Is there a complete gap above band 4 of a body-centred cubic lattice with space group Im3̄m?

An atom in the infinite continuum has H = −∇² + V with

V = 2 (cos 2x + cos 2y + cos 2z) + 2.5 (cos 2x cos y cos z + cyclic).

Lengths are in units of a/2π and energies of (2πħ/a)²/2m, for a cube of side a. Reciprocal vectors G = (h, j, l) have integer entries with h + j + l even, and |G|² = h² + j² + l². Bound Δ = min E₅(k) − max E₄(k), over the whole Brillouin zone of the primitive cell. “+ cyclic” adds the two images, under x → y → z → x, of all the terms before it in its sum.

Bounds are rounded outwards (lower ones down, upper ones up), and squared distances are rounded up. Percentages and bounds on Δ come from the printed numbers, unless marked “before rounding” or “by slope”.

Term by term V ≥ −(2×3 + 2.5×3) = −13.5, and subdividing the cell proves V ≥ v = −6.01. Treated as separate oscillators (uncertified), the wells give Δ ≈ 2.5.

well at (in units of π) | per primitive cell | V | curvatures κ | quanta √(2κ) | lowest level
(1/2, 1/2, 1/2) | 4 | −6.00 | 3.00, 10.5, 10.5 | 2.45, 4.58, 4.58 | −0.20

Symmetry and time reversal leave 1/48 of the zone, a tetrahedron with corners Γ = (0, 0, 0), N = (1/2, 1/2, 0), P = (1/2, 1/2, 1/2) and H = (1, 0, 0), where |k|² ≤ 1. Plane waves up to a cutoff give upper bounds. On the rest H(k) ≥ d(G) = (|G| − |k|max)² − 6.01. If every d exceeds 1.3, subtracting Σ V|G⟩⟨G|V/(d − 1.3) over them (Schur) gives a lower matrix, whose levels below 1.3 are lower bounds at every k. Where a coarse search puts the edges, the two matrices give:

G² up to | waves | least d | E₄ at H | E₅ at H
4 | 19 | (√6 − 1.00)² − 6.01 ≈ −3.9 | ≤ 1.001, no lower bound | ≤ 1.240, no lower bound
10 | 79 | (√12 − 1.00)² − 6.01 ≈ 0.1 | ≤ −0.180, no lower bound | ≤ 0.306, no lower bound
16 | 141 | (√18 − 1.00)² − 6.01 ≈ 4.5 | [−0.504, −0.309] | [0.065, 0.263]
26 | 321 | (√30 − 1.00)² − 6.01 ≈ 14.0 | [−0.3736, −0.3710] | [0.2175, 0.2196]
34 | 429 | (√36 − 1.00)² − 6.01 ≈ 19.0 | [−0.37269, −0.37197] | [0.21828, 0.21891]

With 429 waves, the symmetry points and corners show that Δ ≤ 0.219 + 0.373 = 0.592:

k | levels for V = 0 | lower bands, roughly | E₄ | E₅
Γ | 0, 2 (×12) | −1.48, −0.74, −0.74 | [−0.738, −0.737] | [0.691, 0.692]
N | 1/2 (×2), 3/2 (×4) | −1.19, −1.15, −0.83 | [−0.770, −0.769] | [0.747, 0.748]
P | 3/4 (×4), 11/4 (×12) | −1.08, −0.99, −0.99 | [−0.994, −0.992] | [1.233, 1.235]
H | 1 (×6) | −1.11, −1.11, −1.11 | [−0.373, −0.371] | [0.218, 0.219]

In between, use that H(k) − |k|² is affine in k. Cut the domain into eight cells and freeze the four lowest states of each centre. Their top Ritz value is at least E₄ and convex in k, so the corners prove E₄ ≤ −0.340:

corners (worst 6 cells) | top Ritz value there
(1/2, 0, 0), N, P, (3/4, 1/4, 1/4) | −0.340, −0.661, −0.819, −0.535
(7/8, 0, 0), (7/8, 1/8, 0), (7/8, 1/8, 1/8), H | −0.378, −0.398, −0.400, −0.341
(3/4, 0, 0), (3/4, 1/4, 0), (3/4, 1/4, 1/4), (7/8, 1/8, 1/8) | −0.370, −0.477, −0.519, −0.410
(3/4, 0, 0), (7/8, 1/8, 0), (7/8, 1/8, 1/8), (7/8, 0, 0) | −0.416, −0.398, −0.400, −0.378
(1/2, 0, 0), (3/4, 1/4, 0), (3/4, 1/4, 1/4), (3/4, 0, 0) | −0.502, −0.470, −0.478, −0.394
Γ, N, P, (1/2, 0, 0) | −0.397, −0.657, −0.690, −0.421

For E₅, cut the domain afresh, and in each cell add to the lower matrix a large multiple of the projector on the centre's four lowest states. That has rank four, so the least eigenvalue μ is still at most E₅. For any point c, μ − |k − c|² is concave in k, so its least value at the corners bounds the whole cell. With rounded entries this gives E₅ ≥ 0.205:

corners (worst 6 cells) | μ there | c | squared distance to c | least difference
(7/8, 0, 0), (7/8, 1/8, 0), (7/8, 1/8, 1/8), H | 0.238, 0.264, 0.283, 0.205 | H | 0.016, 0.032, 0.047, 0 | 0.205
(3/4, 0, 0), (7/8, 1/8, 0), (7/8, 1/8, 1/8), (7/8, 0, 0) | 0.299, 0.264, 0.283, 0.238 | (7/8, 0, 0) | 0.016, 0.016, 0.032, 0 | 0.238
(3/4, 0, 0), (3/4, 1/4, 0), (7/8, 1/8, 1/8), (7/8, 1/8, 0) | 0.291, 0.393, 0.284, 0.265 | (0.86, 0.11, 0) | 0.025, 0.032, 0.017, 0.001 | 0.264
(3/4, 0, 0), (3/4, 1/4, 0), (3/4, 1/4, 1/4), (7/8, 1/8, 1/8) | 0.277, 0.391, 0.487, 0.288 | (0.8, 0.05, 0.05) | 0.008, 0.045, 0.083, 0.017 | 0.269
(1/2, 0, 0), (3/4, 1/4, 0), (3/4, 1/4, 1/4), (3/4, 0, 0) | 0.457, 0.390, 0.471, 0.289 | (3/4, 0, 0) | 0.063, 0.063, 0.125, 0 | 0.289
(1/2, 0, 0), N, P, (3/4, 1/4, 1/4) | 0.364, 0.685, 1.143, 0.496 | (0.54, 0.04, 0.04) | 0.005, 0.215, 0.425, 0.133 | 0.359

Conversely, E₄ ≥ −0.37269 at H and E₅ ≤ 0.21891 there too, so Δ ≤ 0.59160. The slack is the distance to that, as a share of its size. Now bisect the worst cell repeatedly, each half keeping its parent's bound if that is better. Here the corner values and distances aren't rounded. For comparison, the last column uses only that √(E + 6.01) has slope at most 1 in k, with at least as many cells.

cells | max E₄ ≤ | min E₅ ≥ | Δ ≥ | slack | time | Δ ≥, by slope
1 + 1 | 0.097 | −0.057 | −0.154 | 126% | 0.2 s | −4.300
8 + 8 | −0.340 | 0.205 | 0.545 | 7.9% | 2.1 s | −1.982
40 + 40 | −0.3719 | 0.2182 | 0.5901 | 0.25% | 11 s | −0.642

So 0.5901 ≤ Δ ≤ 0.59160, and the gap is complete. Before rounding, the cutoff's uncertainty in the two levels behind the upper bound makes up nearly all of this interval. Discarding the cells whose bounds rule them out puts the maximum within 0.22 of H and the minimum within 0.032 of H, up to symmetry. The oscillator estimate is about 4.2 times the gap.

The same proof at other depths gives:

V scaled by | max E₄ | min E₅ | Δ
0.25 | [1.534, 1.536] | [1.184, 1.187] | [−0.352, −0.347]
0.5 | [1.119, 1.134] | [1.104, 1.110] | [−0.030, −0.009]
0.75 | [0.531, 0.532] | [0.611, 0.612] | [0.079, 0.081]
1 | [−0.37269, −0.3719] | [0.2182, 0.21891] | [0.5901, 0.59160]

The gap opens between 0.5 and 0.75 times this depth.